Where are the electrons of Pa⁵¹⁺?

Pa⁵¹⁺ (zirconium-like protactinium) has 40 electrons and a fixed nucleus, with H = Σᵢ(−½∇ᵢ² − 91/rᵢ) + W (continuum, nonrelativistic, atomic units), where W sums 1/rᵢⱼ over 780 pairs. Let n count the electrons within R of the nucleus. Bound ⟨n⟩ in an exact ground state, of energy E, for R = 0.022, 0.076, 0.23 and 0.48 bohr.

Bounds are rounded outwards (lower ones down, upper ones up). The gap and percentages come from the printed numbers.

The Hartree–Fock determinant [Kr] 4d⁴ ⁵D gives E ≤ −23128. So for any number t, a lower bound L on H + tn gives, in the ground state, t⟨n⟩ ≥ L − E ≥ L + 23128. Smearing the 40 electrons to Gaussians of width s lowers their repulsion, and their difference from a screening charge (charges q shaped like exp(−r²/a²)) has a positive Coulomb energy. Dropping that square gives Onsager's inequality W ≥ Σᵢu(rᵢ) − D, with u(r) = maxₛ[Σq erf(r/√(a² + s²))/r − 1/(√(2π)s)] and D = ΣΣqq′/√(π(a² + a′²)). That leaves independent electrons, whose lowest levels we add up. At t = 0, (q, a) = (1.7, 0.016), (5.4, 0.044), (16.1, 0.11), (16.7, 0.27) gives D ≤ 4546.77 (the unrounded sum of self-energies near 72.1, 264, 940, 412 and cross terms near 221, 278, 118, 828, 372, 1041). At a few radii, with one term for each Gaussian and the smeared electron's self-energy last, adding the terms as rounded:

r | best s | u(r) | screened charge 91 − ru
0.01 | 0.011 | 91 + 132 + 164 + 70 − 36 = 421 | 86.8
0.02 | 0.014 | 69 + 124 + 162 + 70 − 28 = 397 | 83.1
0.05 | 0.023 | 33.6 + 91.3 + 151.6 + 68.8 − 17.3 = 328.0 | 74.6
0.1 | 0.037 | 17.0 + 53.2 + 125.1 + 66.2 − 10.8 = 250.7 | 65.9
0.2 | 0.067 | 8.5 + 27.0 + 78.2 + 57.7 − 6.0 = 165.4 | 57.9
0.5 | 0.19 | 3.40 + 10.80 + 32.16 + 32.32 − 2.10 = 76.58 | 52.7
1 | 0.43 | 1.70 + 5.39 + 16.08 + 16.61 − 0.93 = 38.85 | 52.2

Lower bounds on the filled levels of −½∇² − 91/r + u are 1s² −3736.32, 2s² −732.84, 2p⁶ −713.94, 3s² −255.02, 3p⁶ −245.85, 3d¹⁰ −228.57, 4s² −121.81, 4p⁶ −117.56, 4d⁴ −109.84, so E ≥ −18881.14 − 4546.77 ≥ −23428. That gap, 300 or 1.3% of the upper bound's size, gets divided by t, so t can't be small, while a large t distorts the atom.

The term tn is a barrier of radius R for t > 0, which bounds the count from below, and a well for t < 0, which bounds it from above. The screening is refitted each time. The table has the best t tried from a round series, and, if that gives information, a smaller and a larger one.

R | t | L | count
0.022 | 700 | −22080 | ≥ 1.4
0.022 | 1500 | −20676 | ≥ 1.6
0.022 | 3000 | −18501 | ≥ 1.5
0.022 | −700 | −24900 | ≤ 2.6
0.022 | −1500 | −26752 | ≤ 2.5
0.022 | −3000 | −30902 | ≤ 2.6
0.076 | 150 | −21974 | ≥ 7.6
0.076 | 300 | −20638 | ≥ 8.3
0.076 | 700 | −17896 | ≥ 7.4
0.076 | −150 | −25015 | ≤ 12.6
0.076 | −300 | −26757 | ≤ 12.1
0.076 | −700 | −32383 | ≤ 13.3
0.23 | 70 | −21502 | ≥ 23.2
0.23 | 150 | −19502 | ≥ 24.1
0.23 | 300 | −17198 | ≥ 19.7
0.23 | −30 | −24287 | ≤ 38.7
0.23 | −70 | −25510 | ≤ 34.1
0.23 | −150 | −28376 | ≤ 35.0
0.48 | 30 | −22269 | ≥ 28.6
0.48 | 70 | −20862 | ≥ 32.3
0.48 | 150 | −18521 | ≥ 30.7
0.48 | −1000 | −63343 | ≤ 40.3 (no information)

For the barrier of height 150 and radius 0.23, (q, a) = (1.7, 0.016), (6.3, 0.047), (10.3, 0.12), (21.6, 0.31) gives D ≤ 3715.25 and, per electron, the lower bounds 1s² −3631.29, 2s² −619.39, 2p⁶ −602.45, 3s² −166.65, 3p⁶ −153.98, 3d¹⁰ −128.61, 4s² −100.06, 4p⁶ −95.69, 4d⁴ −88.23, so H + tn ≥ −15786.52 − 3715.25 ≥ −19502. Hence ⟨n⟩ ≥ (−19502 + 23128)/150 ≥ 24.1. Keeping the screening of t = 0 would give only 23.3.

For the well of depth 70 and radius 0.23, (q, a) = (1.7, 0.016), (5.5, 0.044), (23.2, 0.13), (9.6, 0.23) gives D ≤ 5057.66 and, per electron, the lower bounds 1s² −3790.12, 2s² −786.07, 2p⁶ −767.26, 3s² −303.67, 3p⁶ −295.62, 3d¹⁰ −280.18, 4s² −127.22, 4f¹⁰ −125.87, so H + tn ≥ −20451.94 − 5057.66 ≥ −25510. Hence ⟨n⟩ ≤ (−25510 + 23128)/(−70) ≤ 34.1. Keeping the screening of t = 0 would give only 34.6.

Taking the best rows, and that the count lies between 0 and 40:

R | subshells with ⟨r⟩ < R | determinant's count | certified count | enclosed charge 91 − ⟨n⟩
0.022 | 1s | 2.0 | 1.6 to 2.5 | 88.5 to 89.4
0.076 | 1s 2s 2p | 10.0 | 8.3 to 12.1 | 78.9 to 82.7
0.23 | 1s 2s 2p 3s 3p 3d | 28.1 | 24.1 to 34.1 | 56.9 to 66.9
0.48 | 1s 2s 2p 3s 3p 3d 4s 4p 4d | 39.0 | 32.3 to 40.0 | 51.0 to 58.7

The intervals span 45%, 38%, 36% and 20% of the determinant's counts. On average at most 7.7 electrons lie beyond 0.48 bohr.